Stability against breakup of charges (−1, −1, −1, −2, +5) of masses (1.5, 1.5, 1.5, 1.5, 1) in a plane

Five point charges move in a continuous plane, with H = Σ pᵢ²/2mᵢ + Σᵢ<ⱼ qᵢqⱼ/rᵢⱼ and ħ = 1. Particles 1 to 5 have charges −1, −1, −1, −2, +5 and masses 1.5, 1.5, 1.5, 1.5, 1. E is the bottom of the spectrum, at zero total momentum. No exclusion principle is imposed, as if identical particles were bosons or all had different internal states. Labels such as 15 name groups of particles. Is there a bound state, and by how much?

All bounds are rounded outwards (lower ones down, upper ones up). Percentages come from the printed numbers and, except the first trial function's, are rounded down.

By the HVZ theorem the continuum starts at the lowest breakup into two fragments. A trial energy proves binding only against lower bounds on those. A fragment with no attraction counts as 0, and a pair with attraction −g/r and ν = 1/mᵢ + 1/mⱼ has −2g²/ν. Triples are bounded below by a verified local energy (Barta) or by their pairs, and quadruples by a splitting into triples. Upper bounds come from Gaussians or from their own breakups. Rounded outwards:
15, 25, 35: g = 5, ν = 5/3, energy −30
45: g = 10, ν = 5/3, energy −120
125, 135, 235: [−56.503, −56.360], at least 87% below its pair 15
145, 245, 345: [−137.609, −137.161], at least 14% below its pair 45
1235: [−78.893, −76.996]
1245, 1345, 2345: [−151.687, −148.764]

The breakups, up to symmetry, are:
fragments | their charges | energy
1245 + 3 | +1, −1 | [−151.687, −148.764]
145 + 23 | +2, −2 | [−137.609, −137.161]
123 + 45 | −3, +3 | −120
1235 + 4 | +2, −2 | [−78.893, −76.996]
125 + 34 | +3, −3 | [−56.503, −56.360]
124 + 35 | −4, +4 | −30
1234 + 5 | −5, +5 | 0
The lowest is 1245 + 3. If the lowest breakup has oppositely charged fragments, their 1/r tail binds them. Here every breakup is of that type. So the system is bound whatever a trial function gives.

A first trial function is exp(−Σ aᵢⱼrᵢⱼ²), with a₁₅ = a₂₅ = a₃₅ = 3.4, a₄₅ = 56 and the rest zero. Its kinetic energy is Σaν ≈ (3 × 3.4 × 5/3 + 56 × 5/3) ≈ 110.3. Each ⟨1/r⟩ is √(2π/Ω), where Ω is the pair's resistance in a network of conductances aᵢⱼ: Ω₁₂ = Ω₁₃ = Ω₂₃ = 0.5882, Ω₁₄ = Ω₂₄ = Ω₃₄ = 0.3120, Ω₁₅ = Ω₂₅ = Ω₃₅ = 0.2941, Ω₄₅ = 0.01786. The potential energy is 3 × 3.268 + 6 × 4.488 − 15 × 4.622 − 10 × 18.76 ≈ −220.2. The total, about −109.9, is 28% short of −151.687.

Sums of such Gaussians, symmetrized and with every aᵢⱼ locally optimized as a random search adds terms, under a growing cap on their widths, give in ball arithmetic the upper bounds U. Margins are relative, and rounded down.
Gaussians | U | margin below −151.687 | below −148.764 (no proof) | seconds
1 | −121.9 | −19.7% | −18.1% | 0.03
4 | −151.1 | −0.387% | 1.57% | 0.2
12 | −154.6 | 1.92% | 3.92% | 0.9
35 | −155.248 | 2.34% | 4.35% | 2.4
100 | −155.324 | 2.39% | 4.40% | 7.7
300 | −155.332 | 2.40% | 4.41% | 47

U first passes −151.687 with 12 Gaussians. The system is bound, by at least 3.64. A separate splitting of H into triples gives E ≥ −162.40, so the binding energy is at most 13.7.

In the last trial state (⟨1/r⟩ is rounded so as to raise the energy, and ⟨r⟩ is uncertified):
pairs | qᵢqⱼ | ⟨1/r⟩ | ⟨r⟩ | ⟨r⟩ of the pair alone
12, 13, 23 | +1 | 5.2832 | 0.322 | –
14, 24, 34 | +2 | 7.7163 | 0.237 | –
15, 25, 35 | −5 | 9.1738 | 0.230 | 0.167
45 | −10 | 23.520 | 0.0856 | 0.0833